Free energy of the Ising model with three-spin terms on the stacked checkerboard lattice

The infinite stacked checkerboard lattice has sites A and B in each cell (x,y,z). The bonds are A–A(1,0,0), A–A(0,0,1), A–B, A–B(1,0,0), A–B(0,−1,0), A–B(1,−1,0), B–B(0,1,0), B–B(0,0,1) and their translates, where a bare letter means cell 0. Each site has a spin + or −, and δᵢⱼ is 1 for equal spins and 0 otherwise. Likewise uᵢ = 1 marks a + spin, and tᵢⱼₖ = 1 three spins whose product is +. The Boltzmann weight has a factor (5/4)^δᵢⱼ for each bond and 3^(tᵢⱼₖ) for each triangle of bonds. Z sums these weights on a box of N sites with free boundaries. Bound p = lim (ln Z)/N, which is −βf per site.

Bounds are rounded outwards (lower ones down, upper ones up). Gaps and percentages come from the printed numbers, unless stated otherwise.

Give the states +, − independent probabilities (1, 0) on every site. By Gibbs–Bogoliubov, p is at least any state's entropy plus its mean log weight, here 0 + 4 ln(5/4) + 2 ln 3, so p ≥ 3.0897.

Order the sites by z, then y, then x, then letter, and write the weight as a product of one factor W per site, which depends on that site and on a few earlier ones, its shield. Summing over the last site turns its W into a number R(shield), and so on backwards, so each site multiplies Z by between min R and max R. Moving a positive factor from some sites in one W to their translates in another leaves p unchanged, and can make R more even. Each site is numbered 0, and its shield 1, 2, … is the first k of its list.
A: A(−1,0,0), B(1,−1,0), B(0,−1,0), A(0,0,−1), B(2,−1,0), B(1,0,−1), A(1,0,−1), B(0,0,−1), A(0,1,−1), B(−1,0,0), A(1,1,−1), B(3,−1,0), B(1,1,−1)
B: A, A(−1,0,0), B(0,−1,0), B(0,0,−1), B(−1,0,0), B(0,1,−1), A(0,1,−1), A(−1,1,−1), B(1,−1,0), B(−2,0,0), A(0,2,−1), B(1,1,−1), A(−1,2,−1)

With nothing moved, only the sites that interact with site 0 matter.
A: W = (5/4)^(δ₀₁ + δ₀₂ + δ₀₃ + δ₀₄) · 3^(t₀₁₃), so R(++++) = 1875/256 + 1 = 2131/256, R(+++−) = R(+−++) = R(+−−−) = R(−−+−) = 375/64 + 5/4 = 455/64, R(++−+) = R(−+++) = R(−+−−) = R(−−−+) = 125/64 + 15/4 = 365/64, R(−−−−) = 3 + 625/256 = 1393/256, and otherwise R = 25/4.
B: W = (5/4)^(δ₀₁ + δ₀₂ + δ₀₃ + δ₀₄) · 3^(t₀₁₂ + t₀₁₃ + t₀₂₃), so R(++++) = 65.92 + 1 = 66.92, R(+++−) = 53.98, R(++−+) = R(+−++) = R(−+++) = 5.86 + 11.25 = 17.11, R(+−−−) = R(−+−−) = R(−−+−) = 21.33, R(−−−+) = 35.70, R(−−−−) = 29.44, and otherwise R = 18.75.
Hence, rounding outwards, 1393/256 × 17.10 ≤ e^(2p) ≤ 2131/256 × 66.92, and 2.266 ≤ p ≤ 3.162.

At k = 4, move factors from 1,2 of B to 0,1 of A; 1,3 of B to 0,3 of A and 2,3 of B to 0,2 of A.
A: W = (5/4)^(δ₀₁ + δ₀₂ + δ₀₃ + δ₀₄) · 3^(t₀₁₃) · (4/3)^(δ₀₁ + δ₀₂ + δ₀₃), so R(++++) = 625/36 + 1 = 661/36, R(+++−) = 545/36, R(++−+) = R(−+++) = R(−+−−) = 305/36, R(++−−) = R(−++−) = R(−+−+) = 325/36, R(+−++) = R(+−−−) = R(−−+−) = 145/12, R(+−+−) = R(+−−+) = R(−−++) = 125/12, R(−−−+) = 15/4 + 125/27 = 905/108, R(−−−−) = 949/108.
B: W = (5/4)^(δ₀₁ + δ₀₂ + δ₀₃ + δ₀₄) · 3^(t₀₁₂ + t₀₁₃ + t₀₂₃) · (3/4)^(δ₁₂ + δ₁₃ + δ₂₃), so R(++++) = 27.81 + 0.42 = 28.23, R(+++−) = 22.77, R(++−+) = R(+−++) = R(−+++) = 12.83, R(+−−−) = R(−+−−) = R(−−+−) = 16.00, R(−−−+) = 15.06, R(−−−−) = 11.39 + 1.03 = 12.42, and otherwise R = 14.06.
Hence, rounding outwards, 905/108 × 12.42 ≤ e^(2p) ≤ 661/36 × 28.24, and 2.322 ≤ p ≤ 3.126.

Next, arbitrary moved factors are optimized for each side separately, the lower one by a local search. The upper bound is then the Markov entropy decomposition, which replaces the entropy per site by that of a site given its shield. Gaps are relative to Δ = p − 2.2380, the gain over uniformly random states, which is 0.852 at the midpoint of the best bounds.
k | shield states | p ≥ | p ≤ | gap/Δ | time
4 | 32 | 3.0900 | 3.0915 | 0.18% | 0.3 s
5 | 64 | 3.09004 | 3.09026 | 0.026% | 0.4 s
6 | 128 | 3.09004 | 3.09022 | 0.021% | 0.5 s
7 | 256 | 3.09004 | 3.09018 | 0.016% | 0.6 s
9 | 1,024 | 3.090042 | 3.090101 | 0.0069% | 2 s
11 | 4,096 | 3.090042 | 3.090073 | 0.0036% | 5 s
13 | 16,384 | 3.090042 | 3.090056 | 0.0016% | 27 s

Adding B(2,−1,0) for A and B(−1,0,0) for B at k = 5 divides the gap by 6.8, while adding A(1,0,−1) for A and A(0,1,−1) for B at k = 7 removes 22% of it. At k = 7, the upper bound is 3.162 with nothing moved, 3.1102 with one-site factors, 3.09056 with pairs and 3.09018 with triples, as with all factors. Leaving one site that doesn't interact with site 0 out of a k = 7 shield raises the unrounded upper bound by these shares of Δ: for A, B(2,−1,0) 0.050%, B(1,0,−1) 0.0010%, A(1,0,−1) 0.0013%; for B, B(−1,0,0) 0.079%, B(0,1,−1) under 0.001%, A(0,1,−1) 0.0017%.

The local distribution that attains the k = 13 upper bound has, uncertified, ⟨δᵢⱼ⟩ = 0.999 and ⟨tᵢⱼₖ⟩ = 0.999, against 1.000 and 1.000 in the product state.